Two-electron density-matrix bounds for the triplet As⁺ ion, (4e, 9o)

H is the Coulomb Hamiltonian of 4 electrons in the 9 natural orbitals of a ³B₁g CASSCF/cc-pVTZ solution, with 14 inner orbitals (5 ag, 1 b₁g, 1 b₂g, 1 b₃g, 2 b₁u, 2 b₂u, 2 b₃u) kept full. This finite model is defined by its integrals in double precision, and its lower bounds say nothing about the continuum.

Orbitals (D2h labels; outer means beyond the valence shells):
1 (ag): 4s
2 (b₂u), 3 (b₃u), 4 (b₁u): 4p
5 (ag), 6 (b₁g), 7 (b₂g), 8 (b₃g), 9 (ag): outer d

The determinant Φ with occupations |211000000⟩ and unpaired spins up lies at −2233.8851 hartree. E is H's lowest triplet eigenvalue, in millihartree (mEh) from there, and −E will be called the correlation energy. How closely does each positivity condition bound E, and what does it forbid?

Energy bounds are rounded outwards (lower ones down, upper ones up). The gaps and percentages that follow come from the printed numbers, and are rounded down where marked ≥.

⟨H⟩ is linear in the one- and two-electron density matrices (the moments), so its minimum under conditions that every state obeys is a lower bound, here certified in interval arithmetic. The minimizing moments are called the optimum. With annihilators a, occupations n = a†a and their total N, ⟨B†B⟩ ≥ 0 for any linear combination B of monomials aa (D), a†a† (Q) or a†a (G). For aaa (T1) or a†aa (T2), the three-electron terms cancel in ⟨B†B + BB†⟩ ≥ 0. With S_z = S = 1, the sum rules are ⟨X(N↑ − 3)⟩ = ⟨X(N↓ − 1)⟩ = ⟨XS₊⟩ = 0 for X = 1 or a†a. They fix 3 ↑↑, 3 ↑↓ and 0 ↓↓ electron pairs, and 15, 48 and 28 hole pairs. The 699 distinct moments fill blocks of these sizes.
operators | Ag | B₁g | B₂g | B₃g | Au | B₁u | B₂u | B₃u
D, Q, ΔS_z = 0 | 15 | 10 | 10 | 10 | 6 | 10 | 10 | 10
D, Q, ΔS_z = ±1 | 3 | 5 | 5 | 5 | 3 | 5 | 5 | 5
G, ΔS_z = 0 | 30 | 20 | 20 | 20 | 12 | 20 | 20 | 20
G, ΔS_z = ±1 | 15 | 10 | 10 | 10 | 6 | 10 | 10 | 10
T1, ΔS_z = ±1/2 | 39 | 41 | 41 | 41 | 39 | 41 | 41 | 41
T1, ΔS_z = ±3/2 | 5 | 11 | 11 | 11 | 13 | 11 | 11 | 11
T2, ΔS_z = ±1/2 | 144 | 132 | 132 | 132 | 117 | 132 | 132 | 132
T2, ΔS_z = ±3/2 | 39 | 41 | 41 | 41 | 39 | 41 | 41 | 41

H couples Φ by V = 108 mEh to a function with occupations |011200000⟩ that lies Δ = 860 above it, so those two alone reach about Δ/2 − √(V² + Δ²/4) = −13. Full CI (80 ³B₁g functions) gives a state Ψ with the leading weights |211000000⟩ 0.950, |011200000⟩ 0.013, |111010000⟩ 0.0071, |110100100⟩ 0.0060, |101100010⟩ 0.0060, |111000001⟩ 0.0055 and occupations 1.936, 0.991, 0.991, 0.039, 0.010, 0.010, 0.008, 0.008, 0.006. Ψ proves E ≤ −59.4793 and is numerically exact, so a lower bound's gap to that is its own slack. Among cheaper upper bounds, CISD (27 functions) gives −58.25 and CISDT (65 functions) gives −59.287, with excitations counted by orbital occupations.

In the ladder, Pauli caps each spin orbital at one electron. An eigenvalue is the least value of a condition's mean square over B with coefficients of norm 1, and the last column has those below −10⁻⁵ of the next two conditions, at each optimum.
conditions | E ≥ | gap | gap over −E | seconds | eigenvalues
D | −454 | 394.5207 | 663% | 0.8 | Q −0.52, G −0.93
D+Pauli | −276 | 216.5207 | 364% | 1 | Q −0.29, G −0.45
DQ | −156.5 | 97.0207 | 163% | 0.3 | G −0.19, T1 −0.094
DG | −61.161 | 1.6817 | 2.8% | 0.8 | T1 −0.00068
DQG | −61.161 | 1.6817 | 2.8% | 0.7 | T1 −0.00068, T2 −0.0019
DQG+T1 | −61.130 | 1.6507 | 2.8% | 1.3 | T2 −0.0011
DQG+T2 | −59.5004 | 0.0211 | 0.035% | 9.6 | –
DQG+T1+T2 | −59.5004 | 0.0211 | 0.035% | 10 | –

The D+Pauli optimum violates Q, for example on orbitals 1 [4s] and 2 [4p]. Take B₁ = a†₂↑a†₂↓ and B₂ = a†₁↑a†₁↓.
rounded mean of | Ψ | D+Pauli
B₁†B₁ = (1−n₂↑)(1−n₂↓) = 1 − n₂↑ − n₂↓ + n₂↑n₂↓ | 0.013 | 0.279
B₂†B₂ = (1−n₁↑)(1−n₁↓) = 1 − n₁↑ − n₁↓ + n₁↑n₁↓ | 0.016 | 0.202
B₁†B₂ = a₂↓a₂↑a†₁↑a†₁↓ = a†₁↑a†₁↓a₂↓a₂↑ | 0.000 | −0.421
In the last column the cross term's size exceeds the Cauchy–Schwarz limit √(0.279×0.202) = 0.237. For B = B₁ + B₂, ⟨B†B⟩ = 0.279 + 0.202 − 2×0.421 = −0.361, against 0.029 in Ψ. In all, Q closes 55% of the D+Pauli gap. Imposing this 2×2 block alone gives E ≥ −272, or 3.3% of the gain from Q. All of Q on these 2 orbitals gives E ≥ −257.2, or 16% of that gain.

The DQ optimum violates G, for example on orbital 1 [4s]. For B = a†₁↑a₁↓, B†B = (1−n₁↑)n₁↓ = n₁↓ − n₁↑n₁↓ has the mean 0.002 in Ψ, but −0.044 in that optimum. In all, G closes 98% of the DQ gap. Imposing this inequality alone gives E ≥ −142.6, or 15% of the gain from G.

Q adds next to nothing to DG.

The DQG optimum violates T1, for example on orbitals 2, 3 [4p] and 6, 7, 8 [outer d]. Take B₁ = a₈↑a₇↑a₆↑ and B₂ = a₆↑a₃↑a₂↑ (braces are anticommutators).
rounded mean of | Ψ | DQG
{B₁†, B₁} = n₆↑n₇↑n₈↑ + (1−n₆↑)(1−n₇↑)(1−n₈↑) = 1 − n₆↑ − n₇↑ − n₈↑ + n₆↑n₇↑ + n₆↑n₈↑ + n₇↑n₈↑ | 0.9797 | 0.9796
{B₂†, B₂} = n₂↑n₃↑n₆↑ + (1−n₂↑)(1−n₃↑)(1−n₆↑) | 0.0011 | 0.0003
{B₁†, B₂} = [n₆↑ + (1−n₆↑)]a†₇↑a†₈↑a₃↑a₂↑ = a†₇↑a†₈↑a₃↑a₂↑ | 0.0224 | 0.0246
In the last column the cross term's size exceeds the Cauchy–Schwarz limit √(0.9796×0.0003) = 0.0171. For B = B₁ − 28B₂, ⟨B†B + BB†⟩ = 0.9796 + 784×0.0003 − 56×0.0246 = −0.1628, against 0.5877 in Ψ. In all, T1 closes 1.8% of the DQG gap. Imposing this 2×2 block alone gains next to nothing. All of T1 on these 5 orbitals gains next to nothing.

The DQG optimum violates T2, for example on orbitals 1 [4s], 2 [4p] and 5, 9 [outer d]. Take B₁ = a†₂↓a₅↑a₁↑ and B₂ = a†₂↓a₉↑a₁↑.
rounded mean of | Ψ | DQG
{B₁†, B₁} = n₁↑(1−n₂↓)n₅↑ + (1−n₁↑)n₂↓(1−n₅↑) = n₂↓ − n₁↑n₂↓ + n₁↑n₅↑ − n₂↓n₅↑ | 0.0058 | 0.0058
{B₂†, B₂} = n₁↑(1−n₂↓)n₉↑ + (1−n₁↑)n₂↓(1−n₉↑) | 0.0014 | 0.0003
{B₁†, B₂} = [n₁↑(1−n₂↓) − (1−n₁↑)n₂↓]a†₅↑a₉↑ = (n₁↑ − n₂↓)a†₅↑a₉↑ | −0.0022 | −0.0023
In the last column the cross term's size exceeds the Cauchy–Schwarz limit √(0.0058×0.0003) = 0.0013. For B = B₁ + 2B₂, ⟨B†B + BB†⟩ = 0.0058 + 4×0.0003 − 4×0.0023 = −0.0022, against 0.0026 in Ψ. In all, T2 closes 99% of the DQG gap. Imposing this 2×2 block alone gives E ≥ −61.156, or 0.3% of the gain from T2. All of T2 on these 4 orbitals gives E ≥ −61.097, or 3.9% of that gain.

The DQG+T1 optimum violates T2, for example on orbitals 1 [4s], 2, 4 [4p] and 8 [outer d]. Take B₁ = a†₁↓a₈↑a₄↑ and B₂ = a†₈↓a₈↑a₂↑.
rounded mean of | Ψ | DQG+T1
{B₁†, B₁} = (1−n₁↓)n₄↑n₈↑ + n₁↓(1−n₄↑)(1−n₈↑) = n₁↓ − n₁↓n₄↑ − n₁↓n₈↑ + n₄↑n₈↑ | 0.9530 | 0.9459
{B₂†, B₂} = n₂↑n₈↑(1−n₈↓) + (1−n₂↑)(1−n₈↑)n₈↓ | 0.0017 | 0.0013
{B₁†, B₂} = [n₈↑ + (1−n₈↑)]a†₄↑a†₈↓a₂↑a₁↓ = a†₄↑a†₈↓a₂↑a₁↓ | −0.0394 | −0.0401
In the last column the cross term's size exceeds the Cauchy–Schwarz limit √(0.9459×0.0013) = 0.0351. For B = B₁ + 18B₂, ⟨B†B + BB†⟩ = 0.9459 + 324×0.0013 − 36×0.0401 = −0.0765, against 0.0854 in Ψ. In all, T2 closes 99% of the DQG+T1 gap. Imposing this 2×2 block alone gives E ≥ −61.069, or 3.7% of the gain from T2. All of T2 on these 4 orbitals gives E ≥ −61.060, or 4.3% of that gain.

The optima's moments, here and above, are uncertified. In this selection, n with no arrow counts both spins, and S is an orbital's spin.
rounded mean of | Ψ | DQG+T1+T2 | DQG+T1 | DQG | DQ
n₁ | 1.936 | 1.936 | 1.933 | 1.933 | 1.871
n₂, n₃ | 0.991 | 0.991 | 0.988 | 0.989 | 0.822
n₄ | 0.039 | 0.040 | 0.046 | 0.045 | 0.327
n₅, n₆ | 0.010 | 0.010 | 0.011 | 0.011 | 0.038
n₇, n₈ | 0.008 | 0.008 | 0.008 | 0.008 | 0.030
n₉ | 0.006 | 0.006 | 0.007 | 0.007 | 0.022
a†₄↑a†₄↓a₁↓a₁↑ | −0.113 | −0.113 | −0.114 | −0.114 | −0.199
a†₅↑a†₅↓a₁↓a₁↑ | −0.022 | −0.022 | −0.026 | −0.026 | −0.028
a†₇↑a†₇↓a₁↓a₁↑ | −0.019 | −0.019 | −0.022 | −0.023 | −0.020
S₂·S₃ | 0.237 | 0.237 | 0.236 | 0.236 | 0.138
S₁·S₄ | −0.004 | −0.004 | −0.004 | −0.005 | 0.029

So −59.5004 ≤ E ≤ −59.4793. CISD provably holds at least 58.25/61.161 ≥ 95.2% of the correlation energy by DQG, and 58.25/59.5004 ≥ 97.8% by DQG+T1+T2.